Bose–Hubbard model on the diamond lattice at fixed chemical potential: moment bootstrap

Each site of the infinite diamond lattice holds any number of bosons, n = b†b. A site has 4 neighbours.
H = −Σ_⟨ij⟩ (b_i†b_j + h.c.) + 10 Σ n_i(n_i − 1) − 20 Σ n_i.
Bound e, the lowest energy per site over all particle numbers.

Bounds and proved ranges are rounded outwards (lower ends down, upper ends up). Gaps come from the rounded bounds.

For a first lower bound, dropping (b_i − b_j)†(b_i − b_j) ≥ 0 from every bond leaves 10n(n − 1) − 24n on each site. For n = 0, 1, 2, … this convex function starts 0, −24, −28, −12, 24, so e ≥ −28.

Trial states give the upper bounds −22.91 from a mean-field product with ⟨n⟩ = 1.59 and |⟨b⟩| = 0.98; −22.98 from a product of clusters of 4 sites.

The bootstrap works with the moments of a large periodic lattice's ground state, which stays a ground state when averaged over the space group, complex conjugation and the global phase. Let 1 be a neighbour of site 0, and average over the choices. Then
e = −20⟨n⟩ + 10⟨b†²b²⟩ − 4⟨b₀†b₁⟩.
Minimizing this under constraints that the ground state obeys gives a lower bound. For any operators O, the matrix ⟨O†O′⟩ is positive (positivity), and ⟨[H, O]⟩ = 0 (stationarity). As no O can lower the energy, the matrix G(O, O′) = ½⟨O†[H, O′] + O′†[H, O]⟩ is positive too (stability). For example,
G(b, b) = 20⟨n⟩ − 20⟨b†²b²⟩ + 4⟨b₀†b₁⟩
G(b†, b†) = −20 + 20⟨n⟩ + 20⟨b†²b²⟩ − 4⟨b₀†b₁⟩
G(n, n) = 4⟨b₀†b₁⟩
G(b², b²) = 20⟨b†²b²⟩ − 40⟨b†³b³⟩ + 8⟨b₀†²b₀b₁⟩
G(b†b², b†b²) = −40⟨b†³b³⟩ − 20⟨b†⁴b⁴⟩ + 8⟨b₀†²b₀b₁⟩ + 4⟨b₀†³b₀²b₁⟩
G(b†², b†²) = −40 + 160⟨n⟩ + 220⟨b†²b²⟩ + 40⟨b†³b³⟩ − 16⟨b₀†b₁⟩ − 8⟨b₀†²b₀b₁⟩
G(b, b†b²) = −20⟨b†³b³⟩ + 4⟨b₀†²b₀b₁⟩

The first rung is positivity for the operators 1, b₀², b₀³, and b, b† and n on site 0 and its 4 neighbours. Later rungs add stationarity and stability, which grow with the moments in use, and these groups of operators with their adjoints (not counting any that the first rung has):
hops (8 operators): b_i†b_j, n_j on bonds at site 0
far (24 operators): b within two steps
two-step (36 operators): b_i†b_k for two-step paths that contain site 0
cubics (42 operators): b_i, n_i b_i, n_i b_j, b_i†b_j² on the hops' bonds
pairs (17 operators): b_i², b_i b_j there
quartics (25 operators): b_i†²b_i², b_i†²b_i b_j, n_i n_j there
integers: ⟨O†(n₀ − m)(n₀ − m − 1)O′⟩ is positive, for m = 0…3 and O of degree 2 or less
Each dual certificate is checked in interval arithmetic. Its residual is controlled by a priori bounds ⟨b†ᵏbᵏ⟩ ≤ 2.2, 2.7, 2.1, 0.78, … for k = 1, 2, …, which follow from G(bᵏ, bᵏ) ≥ 0.

Each row keeps the earlier constraints. Where there was a choice, the first column shows the gap that each candidate would leave, and the best was taken. Gaps to −22.98 are relative to the size of the best trial state's hopping energy, which is 3.92.
gap if added | added | moments | largest matrix | e ≥ | gap | seconds (other candidates excluded)
– | first rung | 7 | 6 | −28.91 | 151% | 0.03
– | stationarity and stability | 11 | 6 | −28.91 | 151% | 0.03
hops 40%, far 151%, two-step 93%, cubics 62%, pairs 151%, quartics 88%, integers 128% | hops | 32 | 14 | −24.53 | 40% | 0.06
far 40%, two-step 33%, cubics 37%, pairs 38%, quartics 22%, integers 40% | quartics | 73 | 39 | −23.85 | 22% | 0.1
far 22%, two-step 18%, cubics 22%, pairs 22%, integers 19% | two-step | 129 | 75 | −23.68 | 18% | 0.4
far 18%, cubics 18%, pairs 18%, integers 15% | integers | 138 | 75 | −23.58 | 15% | 0.4
far 15%, cubics 14%, pairs 15% | cubics | 199 | 75 | −23.54 | 14% | 0.6
far 13%, pairs 14% | far | 251 | 75 | −23.50 | 13% | 0.8
– | pairs | 251 | 75 | −23.50 | 13% | 1
The last rung has 28 stationarity equations. Its gap is 34% without stability, 19% without quartics, 18% without hops, 17% without integers, 15% without cubics, 15% without two-step, 14% without far, 14% without stationarity and still 13% without pairs.

Some optimal moments of the first and last rungs follow. They are uncertified, and quantities at an optimum use their unrounded values. Extremizing a moment on the last rung, with the energy held below the best trial state's, proves a range for it. A dash marks a first-rung moment that isn't in e.
moment | first rung | last rung | proved range
⟨n⟩ | 1.70 | 1.63 | 1.41 to 1.82
⟨b†²b²⟩ | 1.19 | 1.33 | 0.87 to 1.73
⟨b₀†b₁⟩ | 1.70 | 1.07 | 0.83 to 1.18
⟨n₀n₁⟩ | – | 2.57 | 1.93 to 3.24
⟨b†³b³⟩ | – | 0.21 | 0.06 to 0.36
At the last optimum, G(b, b†b²)² ≤ G(b, b) G(b†b², b†b²) reads 0.985² ≤ 10.2 × 2.95. The density is strictly between 1 and 2, which excludes a Mott insulator of integer filling. In all, −23.50 ≤ e ≤ −22.98. Fitted to the last rung's moments, the operator A ≈ b₀ + 1.85n₀b₀ − 1.16 Σ_j b_j + 0.45n₀ Σ_j b_j − 0.26 Σ_j n_j b_j has ⟨A†A⟩ = 0.062 before rounding, against 1.6 for its first term alone, so its square is a nearly tight constraint.

With stationarity, stability, hops, quartics and two-step added, at other chemical potentials:
coefficient of Σ n | e ≥ | trial state's e | ⟨n⟩
−10 | −10.65 | −10.37 | 0.91 to 1.17
−15 | −16.31 | −15.83 | 1.04 to 1.52
−25 | −32.57 | −31.71 | 1.60 to 2.08
−30 | −42.49 | −41.64 | 1.84 to 2.32